Relaxation of a shock in a biased exclusion process with up to 2 particles a site

A particle hops from a site with a to a neighbour with b at rate u(a)v(b) times 9/10 to the right and 1/10 to the left, where u(1…2) = 1, 2 and v(0…1) = 1, 3. Detailed balance makes minus the generator similar to a symmetric H = Σhᵢ on the infinite chain. Bound Δ, the infimum of its positive spectrum over finite changes to the empty chain, the full chain and the kink that is empty on the left and full on the right.

All bounds are rounded outwards (lower ones down, upper ones up). The percentage width comes from the printed bounds, as does the percentage after “more than”, which is rounded up.

By occupations, minus the generator has these nonzero blocks on one bond:
01 10: [[1,−1], [−9,9]]/10, eigenvalues 0, 1
02 11 20: [[2,−2,0], [−27,30,−3], [0,−18,18]]/10, characteristic polynomial x(25x² − 125x + 132), eigenvalues 0, (25 − √97)/10, (25 + √97)/10
12 21: [[3,−3], [−27,27]]/5, eigenvalues 0, 6
The largest eigenvalue of any block is at most 6. The slowest blocks on two bonds are
001 010 100: [[1,−1,0], [−9,10,−1], [0,−9,9]]/10, eigenvalues 0, 7/10, 13/10
002 011 020 101 110 200: [[2,−2,0,0,0,0], [−27,31,−3,−1,0,0], [0,−18,20,0,−2,0], [0,−9,0,10,−1,0], [0,0,−27,−9,39,−3], [0,0,0,0,−18,18]]/10, eigenvalues 0, 0.894, 1.42, 1.75, 3.51, …
012 021 102 111 120 201 210: [[7,−6,−1,0,0,0,0], [−54,56,0,−2,0,0,0], [−9,0,11,−2,0,0,0], [0,−27,−27,60,−3,−3,0], [0,0,0,−18,24,0,−6], [0,0,0,−18,0,19,−1], [0,0,0,0,−54,−9,63]]/10, eigenvalues 0, 1.05, 1.49, 1.92, 5.54, …
022 112 121 202 211 220: [[2,−2,0,0,0,0], [−27,36,−6,−3,0,0], [0,−54,60,0,−6,0], [0,−18,0,20,−2,0], [0,0,−54,−27,84,−3], [0,0,0,0,−18,18]]/10, eigenvalues 0, 1.47, 1.76, 3.09, 6.06, …
122 212 221: [[3,−3,0], [−27,30,−3], [0,−27,27]]/5, eigenvalues 0, 21/5, 39/5

Upper bounds. A lone particle or hole has the band w(1 − (3/5)cos k), with w = 1 or 6, so Δ ≤ 2/5. A kink's sector has exactly one zero mode, so by min–max the second level of any truncation is at least Δ. The configurations …00122…, …001022…, …002122…, …0010022…, …0011122…, …0022122… give [[7,−1,−6,0,0,0], [−9,12,0,−1,−2,0], [−54,0,62,0,−2,−6], [0,−9,0,12,0,0], [0,−27,−27,0,67,0], [0,0,−54,0,0,62]]/10, whose lowest level is about 0.0157 and whose second is at most 0.914. A droplet, a few particles in the empty chain or holes in the full one, has no zero mode, so its first level counts. It is taken up to translation, at k = 0. Keeping more and more configurations:
sector of | configurations kept | Δ ≤ | seconds, including any abandoned larger truncations
…0022… | 5, 19, 147 | 1.61, 0.716, 0.468 | 0.8
…00122… | 6, 22, 164 | 0.914, 0.598, 0.454 | 0.8
…00200… | 3, 5, 9, 15, 31 | 1.13, 1.01, 0.875, 0.827, 0.807 | 0.05
…002100… | 8, 19, 53, 134, 526 | 1.44, 1.39, 1.37, 1.30, 1.23 | 1
…22022… | 3, 5, 9, 15, 31 | 1.65, 1.64, 1.64, 1.64, 1.64 | 0.05
…220122… | 8, 19, 53, 134, 526 | 1.78, 1.77, 1.77, 1.77, 1.77 | 1

Lower bounds. Let εₘ be the least nonzero level of m consecutive terms with open ends. Terms more than 1 apart commute, so their products are ≥ 0, and ‖h‖ ≤ 6. Squaring the block and adding its translates, as Knabe did, then gives Δ ≥ (mεₘ − 6)/(m − 1), which no length below makes positive. More flexibly, a semidefinite program makes Σᵢⱼhᵢhⱼ/(m − |i − j|) − γΣhᵢ/m + Y⊗1 − 1⊗Y ≥ 0 on the block, where Y acts on the excited states of m − 1 terms, within each class of strings that they connect. Over all translates Y cancels and only distant products are missing, so H² ≥ γH and Δ ≥ γ.
m | largest matrix | εₘ ≥ | particles in it | unknowns in Y | γ | seconds
2 | 7 | 7/10 | 1 | 5 | 0.399999 | 0.04
3 | 19 | 0.5757 | 1 | – | not run | 0.01
4 | 51 | 0.5145 | 1 | – | not run | 0.02
5 | 141 | 0.4803 | 1 | – | not run | 0.06
6 | 393 | 0.4594 | 1 | – | not run | 0.5

At m = 2, setting Y = 0 costs under 0.1% of γ.

So 0.399999 ≤ Δ ≤ 2/5, a width of under 0.001% of the upper bound. No kink or droplet has a positive level more than 0.00025% below the lower of the lone particle's and hole's bands.